Sturmian bounds for H₈⁷⁺ as a piece of the simple cubic lattice

Nuclei 1–8, each of charge 1, are fixed at (0,0,0), (0,2,1), (1,0,0), (1,1,0), (1,1,1), (1,2,1), (2,0,0) and (2,2,1), in units of 1.2. An electron in ℝ³, at distances r₁, …, r₈ from them, has H = −½Δ − 1/r₁ − … − 1/r₈ in atomic units. We enclose its ground energy E.

Bounds are rounded outwards (lower ones down, upper ones up), and the ratios Mv/v up for E's lower bound and down for its upper one. Gaps and percentages of −E come from the printed bounds.

The point group C₂h makes the sites within {1,2,7,8}, {3,6} and {4,5} equivalent. The table gives the distances Rᵢⱼ, the potential of the other charges Zⱼ, and ⟨H⟩ (rounded up) in each nucleus's own 1s orbital. Distances, overlaps and matrices are shown rounded, but used unrounded.
site | to 1 | to 2 | to 3 | to 4 | to 5 | to 6 | to 7 | to 8 | Σ Zⱼ/Rᵢⱼ | 1s energy
1 | 0 | 2.68 | 1.2 | 1.70 | 2.08 | 2.94 | 2.4 | 3.6 | 3.31 | −3.54
3 | 1.2 | 2.94 | 0 | 1.2 | 1.70 | 2.68 | 1.2 | 2.94 | 4.14 | −4.07
4 | 1.70 | 2.08 | 1.2 | 0 | 1.2 | 1.70 | 1.70 | 2.08 | 4.40 | −4.35
Site 4 gives E ≤ −4.35, and merging all 8 units of charge gives E ≥ −32.

In the inner product of −½Δ + k²/2, k/rᵢ = Σₙ Pᵢₙ/n, where Pᵢₙ projects on the n² Sturmians of shell n about site i (hydrogen orbitals, all with exponent k). So H ≥ −k²/2 exactly when K = Σ ZᵢPᵢₙ/n is at most k (Birman–Schwinger). Past shell N, replacing 1/n by 1/(N+1) raises K and gives a lower bound on E, while replacing it by 0 gives an upper bound. As Σₙ Pᵢₙ = 1, either leaves a finite matrix.

For N = 1, K ≤ 4 + ½Σ ZᵢPᵢ₁, and that sum's nonzero eigenvalues are those of Mᵢⱼ = S(Rᵢⱼ)Zⱼ, with the overlap S(R) = (1+kR)e^(−kR). For a positive v, the top one lies between the least and greatest (Mv)ᵢ/vᵢ (Collatz–Wielandt). At k = 4.6, S(1.2) = 0.026, S(1.70) = 0.0036, S(2.08) = 0.00074 and the rest are under 0.0005. Here are M, with its columns summed over equivalent sites, and a v:
M | 1,2,7,8 | 3,6 | 4,5 | v | Mv/v
1 | 1.000 | 0.026 | 0.004 | 1 | 1.031
3 | 0.052 | 1.000 | 0.030 | 1 | 1.083
4 | 0.009 | 0.030 | 1.026 | 1 | 1.065
So K ≤ 4 + 1.083/2 ≤ 4.6, and E ≥ −10.58.
For the upper bound, K ≥ Σ ZᵢPᵢ₁. At k = 1.95, S(1.2) = 0.322, S(1.70) = 0.157, S(2.08) = 0.088, S(2.4) = 0.053, S(2.68) = 0.033, S(2.94) = 0.022 and S(3.6) = 0.0072. Here are M, with its columns summed over equivalent sites, and a v:
M | 1,2,7,8 | 3,6 | 4,5 | v | Mv/v
1 | 1.093 | 0.344 | 0.245 | 2 | 1.976
3 | 0.687 | 1.033 | 0.479 | 3 | 1.970
4 | 0.490 | 0.479 | 1.322 | 3 | 2.127
So K reaches 1.970 ≥ 1.95, and E ≤ −1.90125.

More shells, with k tuned, give these bounds in interval arithmetic. Only functions invariant under C₂h are needed, as the ground state is positive.
N | functions | tail 8/(N+1) | lower | upper | gap/(−E) | time
1 | 3 | 4 | −10.3 | −1.9 | 166% | 20 ms
2 | 13 | 8/3 | −6.26 | −3.13 | 62% | 20 ms
3 | 34 | 2 | −5.36 | −4.04 | 26% | 20 ms
4 | 70 | 8/5 | −5.15 | −4.66 | 9.7% | 20 ms
6 | 203 | 8/7 | −5.085 | −5.030 | 1.1% | 60 ms
8 | 444 | 8/9 | −5.076 | −5.057 | 0.38% | 0.2 s
12 | 1378 | 8/13 | −5.0715 | −5.0659 | 0.11% | 2.0 s
13 | 1729 | 4/7 | −5.0711 | −5.0666 | 0.089% | 3.1 s
From N = 8 to 13 the gap falls like N^−3.0. The upper bound passes site 4's −4.35 by N = 4. An uncertified Ritz calculation in 380 Gaussians gives −5.0694.

A cut only misprices the weight beyond it. Here, uncertified, are the N = 13 trial state's weights ⟨Pᵢₙ⟩ in percent, the Gaussians' ⟨1/rᵢ⟩ = −∂E/∂Zᵢ, and the same derivative of the N = 2 lower bound.
site | n=1 | 2 | 3 | 4 | 5 | 6 | n>6 | ⟨1/rᵢ⟩ | at N=2
1 | 2.5 | 10.7 | 25.9 | 31.7 | 19.0 | 6.2 | 4.0 | 0.571 | 1.07
3 | 12.2 | 24.3 | 28.9 | 20.6 | 9.3 | 2.7 | 2.0 | 0.802 | 1.39
4 | 28.7 | 39.1 | 23.8 | 6.5 | 0.9 | 0.4 | 0.6 | 1.12 | 1.51
So ⟨−½Δ⟩ ≈ −5.069 + 4×0.571 + 2×0.802 + 2×1.12 ≈ 1.1. Cutting only some sites from 8 shells to 2 drops the lower bound from −5.076 to −5.755 for {1,2,7,8} (13% of −E), −5.242 for {3,6} (3.3%) and −5.120 for {4,5} (0.87%).

Taking one nucleus away, with the others fixed, releases its repulsion less the rise in E:
removed | N | new E | repulsion lost | net energy released
1 | 7 | [−4.557, −4.532] | [3.3110, 3.3111] | [2.771, 2.802]
3 | 9 | [−4.426, −4.413] | [4.1423, 4.1424] | [3.484, 3.502]
4 | 9 | [−4.146, −4.131] | [4.3966, 4.3967] | [3.456, 3.477]
Losing nucleus 3 provably releases most among these.